A one-dimensional cluster A₂B with contact forces

The real line holds two bosons A of mass 1 and one particle B of mass 4. H = Σpᵢ²/2mᵢ + Σgᵢⱼδ(xᵢ − xⱼ) over three pairs (ħ = 1), where g(AA) = −3 and g(AB) = −1. Is A₂B stable, and where is the bottom E of its spectrum?

Decimal bounds, including those on the margin of stability, are rounded outwards (lower ones down, upper ones up). Percentages come from the printed bounds.

A pair of reduced mass μ has the cusp exp(−κ|x|), with κ = −μg: κ(AA) = 3 × 1/2 = 3/2 and κ(AB) = 1 × 4/5 = 4/5. So A₂ is bound at −½ × 3/2 × 3 = −9/4 and AB is bound at −½ × 4/5 × 1 = −2/5.

Hall–Post: the internal kinetic energy is the sum of the pairs' relative ones with weights (mᵢ + mⱼ)/6, and each weight divides that pair's energy. That gives E ≥ −(9/4)/(1/3) − 2 × (2/5)/(5/6) = −771/100 = −7.7100.

Barta: E is at least the least Hψ/ψ of any positive ψ. The product ψ of the three cusps cancels every δ, and decays in each gap at the rate a = Σκ of the pairs spanning it. With vᵢ = −∂ᵢ ln ψ/mᵢ, the two orderings up to reflection have
ordering | a | v | Hψ/ψ = −Σ½mv² | probability
AAB | 23/10, 8/5 | −23/10, 7/10, 2/5 | −529/200 − 49/200 − 8/25 = −321/100 | 23/31
ABA | 23/10, 23/10 | −23/10, 0, 23/10 | −529/200 − 529/200 = −529/100 | 8/31
The least value, in ABA, proves E ≥ −529/100 = −5.2900. The probabilities go as 1/Πa, halved for ABA with no separate mirror image, and averaging gives E ≤ −2323/620 ≤ −3.7467.

The v need not be a gradient. Squaring ∂ᵢ + mᵢvᵢ proves E ≥ −max Σ½mv² whenever the separation speeds of two neighbours, before and after their exchange, add up to at least −2g: 6 for AA and 2 for AB. The optimum rounds to this, with v reversed and negated in mirror images.
ordering | v | Σ½mv²
AAB | −2.53, 0.47, 0.51 | 3.8311
ABA | −1.96, 0, 1.96 | 3.8416
In AAB, for instance, AA has 2 × 3 = 6 and AB has 0.04 + 1.96 = 2 with ABA. Hence E ≥ −3.8416.

For an upper bound, let the rate in a gap depend freely on the two groups that it separates: a = 2.3 for A–AB and 1.9 for B–A₂.
ordering | probability | v | Σ½mv² | contacts Σga
AAB | 0.7077 | −2.3, 0.4, 0.475 | 3.176 | −6.9 − 1.9 = −8.8
ABA | 0.2923 | −2.3, 0, 2.3 | 5.290 | −2.3 − 2.3 = −4.6
The unrounded entries give E ≤ −3.7781, and sums of 3, 8 and 24 such functions, with identical particles told apart and then symmetrized, give −3.7872, −3.8030 and −3.8054 (0.68 s).

Against E ≤ −3.8054, relative gaps are 103% for Hall–Post, 39% for Barta and 0.77% for the unrounded v, whose bound is −3.8347 (6 ms). Uncertified, the optimum's multipliers (and the trial state) give probability 0.656 (0.686) to AAB and 0.344 (0.314) to ABA, while ⟨δ⟩ is 1.66 (1.65) for AA and 1.35 (1.33) for AB.

Thresholds are −9/4 for B + A₂ and −2/5 for A + AB. So A₂B is stable, by at least 1.5554 and at most 1.5847, against B + A₂.